A one-dimensional cluster A₂B₂C with contact forces

The real line holds two bosons A of mass 5, two bosons B of mass 2 and one particle C of mass 2. H = Σpᵢ²/2mᵢ + Σgᵢⱼδ(xᵢ − xⱼ) over ten pairs (ħ = 1), where g(AA) = −1, g(AB) = −2, g(AC) = −1, g(BB) = −3 and g(BC) = 1. Is A₂B₂C stable, and where is the bottom E of its spectrum?

Decimal bounds are rounded outwards (lower ones down, upper ones up). Percentages come from the printed bounds.

A pair of reduced mass μ has the cusp exp(−κ|x|), with κ = −μg: κ(AA) = 1 × 5/2 = 5/2, κ(AB) = 2 × 10/7 = 20/7, κ(AC) = 1 × 10/7 = 10/7, κ(BB) = 3 × 1 = 3 and κ(BC) = −1 × 1 = −1. So A₂ is bound at −½ × 5/2 × 1 = −5/4, AB is bound at −½ × 20/7 × 2 = −20/7, AC is bound at −½ × 10/7 × 1 = −5/7 and B₂ is bound at −½ × 3 × 3 = −9/2.

Hall–Post: the internal kinetic energy is the sum of the pairs' relative ones with weights (mᵢ + mⱼ)/16, and each weight divides that pair's energy. Dropping the BC repulsion leaves E ≥ −(5/4)/(5/8) − 4 × (20/7)/(7/16) − 2 × (5/7)/(7/16) − (9/2)/(1/4) = −2420/49 ≥ −49.3878.

Barta: E is at least the least Hψ/ψ of any positive ψ. The product ψ of the ten cusps cancels every δ, and decays in each gap at the rate a = Σκ of the pairs spanning it. With vᵢ = −∂ᵢ ln ψ/mᵢ, the 16 orderings up to reflection have
ordering | a | v | Hψ/ψ = −Σ½mv² | probability, rounded to sum to 1
AABBC | 135/14, 100/7, 74/7, 6/7 | −27/14, −13/14, 13/7, 34/7, 3/7 | −1083/28 | 0.0865
AABCB | 135/14, 100/7, 74/7, 54/7 | −27/14, −13/14, 13/7, 10/7, 27/7 | −891/28 | 0.0096
AACBB | 135/14, 100/7, 66/7, 54/7 | −27/14, −13/14, 17/7, 6/7, 27/7 | −923/28 | 0.0108
ABABC | 135/14, 163/14, 74/7, 6/7 | −27/14, −1, 3/14, 34/7, 3/7 | −6701/196 | 0.1061
ABACB | 135/14, 163/14, 74/7, 54/7 | −27/14, −1, 3/14, 10/7, 27/7 | −5357/196 | 0.0118
ABBAC | 135/14, 163/14, 107/14, 6/7 | −27/14, −1, 2, 19/14, 3/7 | −3741/196 | 0.1468
ABBCA | 135/14, 163/14, 107/14, 135/14 | −27/14, −1, 2, −1, 27/14 | −4821/196 | 0.0130
ABCAB | 135/14, 163/14, 163/14, 54/7 | −27/14, −1, 0, 11/14, 27/7 | −5237/196 | 0.0107
ABCBA | 135/14, 163/14, 163/14, 135/14 | −27/14, −1, 0, 1, 27/14 | −4037/196 | 0.0043
ACABB | 135/14, 107/14, 66/7, 54/7 | −27/14, 1, −5/14, 6/7, 27/7 | −5141/196 | 0.0201
ACBAB | 135/14, 107/14, 163/14, 54/7 | −27/14, 1, −2, 11/14, 27/7 | −6021/196 | 0.0163
BAABC | 54/7, 163/14, 74/7, 6/7 | −27/7, −11/14, 3/14, 34/7, 3/7 | −7901/196 | 0.1326
BAACB | 54/7, 163/14, 74/7, 54/7 | −27/7, −11/14, 3/14, 10/7, 27/7 | −6557/196 | 0.0147
BABAC | 54/7, 163/14, 107/14, 6/7 | −27/7, −11/14, 2, 19/14, 3/7 | −4941/196 | 0.1835
BACAB | 54/7, 163/14, 163/14, 54/7 | −27/7, −11/14, 0, 11/14, 27/7 | −6437/196 | 0.0067
BBAAC | 54/7, 66/7, 107/14, 6/7 | −27/7, −6/7, 5/14, 19/14, 3/7 | −4061/196 | 0.2265
The least value, in BAABC, proves E ≥ −7901/196 ≥ −40.3113. The probabilities go as 1/Πa, halved for ABCBA and BACAB with no separate mirror image, and averaging with their unrounded values gives E ≤ −27.8575.

The v need not be a gradient. Squaring ∂ᵢ + mᵢvᵢ proves E ≥ −max Σ½mv² whenever the separation speeds of two neighbours, before and after their exchange, add up to at least −2g: 2 for AA, 4 for AB, 2 for AC, 6 for BB and −2 for BC. The optimum rounds to this, with v reversed and negated in mirror images.
ordering | v | Σ½mv²
AABBC | −1.69, −0.69, 1.36, 4.36, 0.2 | 29.2297
AABCB | −1.87, −0.87, 1.64, 1.52, 3.68 | 29.1769
AACBB | −1.82, −0.82, 2.46, 0.58, 3.58 | 29.1664
ABABC | −1.99, −1.2, 0.75, 4.05, 0.22 | 29.1974
ABACB | −2.07, −1.17, 0.32, 1.84, 3.67 | 29.19165
ABBAC | −2.28, −1.57, 1.43, 2.13, 0.55 | 29.15055
ABBCA | −2.04, −0.93, 2.07, −1.43, 2.15 | 29.15495
ABCAB | −2.02, −1.13, 0.27, 0.75, 4.03 | 29.19795
ABCBA | −2.22, −1.5, 0, 1.5, 2.22 | 29.142
ACABB | −2.08, 0.96, −0.32, 1.03, 4.03 | 29.2954
ACBAB | −1.92, 1.44, −1.96, 0.69, 3.58 | 29.13785
BAABC | −3.75, −0.54, 0.46, 3.72, 0.2 | 29.1989
BAACB | −3.82, −0.72, 0.28, 1.68, 3.2 | 29.1468
BABAC | −4.15, −0.86, 1.12, 1.86, 0.5 | 29.2249
BACAB | −3.71, −0.6, 0, 0.6, 3.71 | 29.3282
BBAAC | −4.45, −1.45, 0.57, 1.57, 0.53 | 29.1604
In BAABC, for instance, BA has 3.21 + 0.79 = 4 with ABABC, AA has 2 × 1 = 2, AB has 3.26 + 0.74 = 4 with BABAC and BC has −3.52 + 1.52 = −2 with BAACB. Hence E ≥ −29.3282.

For an upper bound, let the rate in a gap depend freely on the two groups that it separates: a = 9.2 for A–AB₂C, 8.3 for B–A₂BC, 0.01 for C–A₂B₂, 11.5 for A₂–B₂C, 11.7 for AB–ABC, 9.2 for AC–AB₂, 11.4 for B₂–A₂C and 8.3 for BC–A₂B.
ordering | probability, rounded to sum to 1 | v | Σ½mv² | contacts Σga
AABBC | 0.1678 | −1.84, −0.46, 1.6, 4.145, 0.005 | 28.73 | −9.2 − 23 − 24.9 + 0.01 = −57.09
AABCB | 0.0002 | −1.84, −0.46, 1.6, 0, 4.15 | 28.78 | −9.2 − 23 + 8.3 + 8.3 = −15.6
AACBB | 0.0001 | −1.84, −0.46, 0.05, 1.55, 4.15 | 28.62 | −9.2 − 11.5 + 11.4 − 24.9 = −34.2
ABABC | 0.1649 | −1.84, −1.25, 0.68, 4.145, 0.005 | 28.36 | −18.4 − 23.4 − 16.6 + 0.01 = −58.39
ABACB | 0.0002 | −1.84, −1.25, 0.68, 0, 4.15 | 28.41 | −18.4 − 23.4 − 8.3 + 8.3 = −41.8
ABBAC | 0.1488 | −1.84, −1.25, 1.25, 1.838, 0.005 | 20.03 | −18.4 − 35.1 − 18.4 − 0.01 = −71.91
ABBCA | 0.0002 | −1.84, −1.25, 1.25, 0, 1.84 | 20.05 | −18.4 − 35.1 + 9.2 − 9.2 = −53.5
ABCAB | 0.0001 | −1.84, −1.25, 0, 0.68, 4.15 | 28.41 | −18.4 + 11.7 − 11.7 − 16.6 = −35
ABCBA | 0.0001 | −1.84, −1.25, 0, 1.25, 1.84 | 20.05 | −18.4 + 11.7 + 11.7 − 18.4 = −13.4
ACABB | 0.0002 | −1.84, 0, −0.44, 1.55, 4.15 | 28.57 | −9.2 − 9.2 − 22.8 − 24.9 = −66.1
ACBAB | 0.0002 | −1.84, 0, −1.25, 0.68, 4.15 | 28.41 | −9.2 + 9.2 − 23.4 − 16.6 = −40
BAABC | 0.1828 | −4.15, −0.68, 0.68, 4.145, 0.005 | 36.72 | −16.6 − 11.7 − 16.6 + 0.01 = −44.89
BAACB | 0.0002 | −4.15, −0.68, 0.68, 0, 4.15 | 36.76 | −16.6 − 11.7 − 8.3 + 8.3 = −28.3
BABAC | 0.1649 | −4.15, −0.68, 1.25, 1.838, 0.005 | 28.39 | −16.6 − 23.4 − 18.4 − 0.01 = −58.41
BACAB | 0.0001 | −4.15, −0.68, 0, 0.68, 4.15 | 36.76 | −16.6 − 11.7 − 11.7 − 16.6 = −56.6
BBAAC | 0.1692 | −4.15, −1.55, 0.44, 1.838, 0.005 | 28.55 | −24.9 − 22.8 − 9.2 − 0.01 = −56.91
The unrounded entries give E ≤ −28.6871, and sums of 3, 8 and 24 such functions, with identical particles told apart and then symmetrized, give −28.7437, −28.8054 and −28.8145 (2.6 s).

Against E ≤ −28.8145, relative gaps are 71% for Hall–Post, 40% for Barta and 1.3% for the unrounded v, whose bound is −29.1954 (50 ms). Dropping the BC repulsion lowers that to −31.763.

The same bound on the fragments gives thresholds of at least −29.0243 for C + A₂B₂, at least −14.4352 for AC + AB₂, at least −13.7209 for A + AB₂C, at least −10.5691 for B + A₂BC, at least −9.4060 for BC + A₂B, at least −8.0418 for B₂ + A₂C, at least −5.8790 for AB + ABC and at least −5.7501 for A₂ + B₂C. The upper bound is not below the value for C + A₂B₂, so stability is left open.